A strict-correlation bound on the ground state of two electrons hopping on 10 sites of a kagome lattice

A finite lattice model has two spin-½ electrons, at most two per site. Along two unit vectors at 60°, the sites are A (2,0), B (4,0), C (0,1), D (1,1), E (2,1), F (3,1), G (0,2), H (2,2), J (1,3), K (2,3):

     A   B
  C D E F
   G   H
      J K

The gate-screened pair energy 100(1/r − 1/√(r² + 4)) is rounded to w = 55, 20, 15, 8, 6, 4, 3 at squared distances r² = 1, 3, 4, 7, 9, 12, 13. A pair on one site has w = 170. An attraction −w to F (−170 on the site itself) gives the rounded site energies v = A −20, B −55, C −6, D −15, E −55, F −170, G −8, H −55, J −15, K −20. With n_i counting the particles on site i, the Hamiltonian is Ĥ = T + Σ v_i n_i + W, where W is the total repulsion and T hops with amplitude −t = −8 along the bonds AD, AE, BF, CD, CG, DE, DG, EF, EH, FH, HJ, HK, JK. E₀ is its lowest eigenvalue.

Bounds are rounded outwards (lower ones down, upper ones up). Gaps come from the printed numbers.

The pair energies are
    A   B   C   D   E   F   G   H   J   K
A 170  15  20  55  55  20  15  15   8   6
B     170   3   8  20  55   4  15   6   8
C         170  55  15   6  55   8   8   4
D             170  55  15  55  20  15   8
E                 170  55  20  55  20  15
F                     170   8  55  15  20
G                         170  15  20   8
H                             170  55  55
J                                 170  55
K                                     170

Upper bounds. Without hopping, a best configuration (list of occupied sites) is AF, with repulsion 20 and site energy −190, so E₀ ≤ −170. A trial vector from diagonalizing 100 states of least |S_z| gives E₀ ≤ −198.92, with ⟨n⟩ = A 0.05, B 0.06, C 0.01, D 0.08, E 0.26, F 1.20, G 0.01, H 0.24, J 0.04, K 0.04 (rounding makes them total 1.99). Gaps are relative to the 28.92 that hopping gains.

Lower bounds. For any potential u, Ĥ = (T + Σ (v_i + u_i) n_i) + (W − Σ u_i n_i). The first part describes free fermions, and is at least the sum of its lowest filled levels, which are rounded down here. The second is classical, and is at least its minimum over the 55 configurations.
1. Take u = 0. The filled levels sum to −2·171.74 = −343.48. The classical minimum is 3, at BC. So E₀ ≥ −340.48 (gap 489%).
2. Take u = −v, which leaves bare hopping. The filled levels sum to −2·23.88 = −47.76. The classical minimum is 20 − 190 = −170, at AF (tied with 9 others). So E₀ ≥ −217.76 (gap 65%).
3. Take the mean field of the trial occupations, Σ_{j≠i} w_ij ⟨n_j⟩ + 85⟨n_i⟩, rounded and shifted: u = (32, 62, 0, 29, 91, 117, 6, 89, 24, 28). The filled levels sum to −2·55.62 = −111.24. The classical minimum is 55 − 208 = −153, at EF. So E₀ ≥ −264.24 (gap 226%).
4. Maximize over u, which is Kohn–Sham theory with the strictly correlated functional, and round: u = (14, 49, 0, 9, 49, 147, 2, 49, 9, 14). The filled levels sum to −2·34.58 = −69.16. The classical minimum is 20 − 161 = −141, at AF (tied with BF, CF, DF, EF, FG, FH, FJ and FK). So E₀ ≥ −210.16 (gap 39%).

Before u is rounded, mixtures of the free ground states and of the classical minima share one density, A 0.06, B 0.08, C 0.01, D 0.09, E 0.34, F 1.00, G 0.01, H 0.32, J 0.05, K 0.05 (uncertified; rounding makes them total 2.01). The determinant of the filled levels is itself a trial state, with energy at most −171.8. The gap of 11.24 has two sources: the trial vector lies 6.01 above step 4's sum of levels and 5.23 above its classical minimum. Eight of the vector's likeliest configurations are
configuration | repulsion W | Σu | W − Σu above its minimum | probability
EF | 55 | 196 | 0 | 0.251
FH | 55 | 196 | 0 | 0.225
FF | 170 | 294 | 17 | 0.219
DF | 15 | 156 | 0 | 0.081
AF | 20 | 161 | 0 | 0.053
BF | 55 | 196 | 0 | 0.048
FK | 20 | 161 | 0 | 0.039
FJ | 15 | 156 | 0 | 0.039

Changing the hopping, with u optimized anew and each gap relative to that hopping's gain:
t | E₀ ≥, with u = 0 | E₀ ≥, best u | E₀ ≤ | gap
1 | −337.1 | −175.02 | −173.41 | 47%
3 | −337.5 | −185.06 | −180.41 | 45%
8 | −340.5 | −210.16 | −198.92 | 39%
10 | −342.5 | −220.18 | −206.71 | 37%
30 | −386.9 | −320.52 | −294.28 | 21%
100 | −729.0 | −698.74 | −671.54 | 5.4%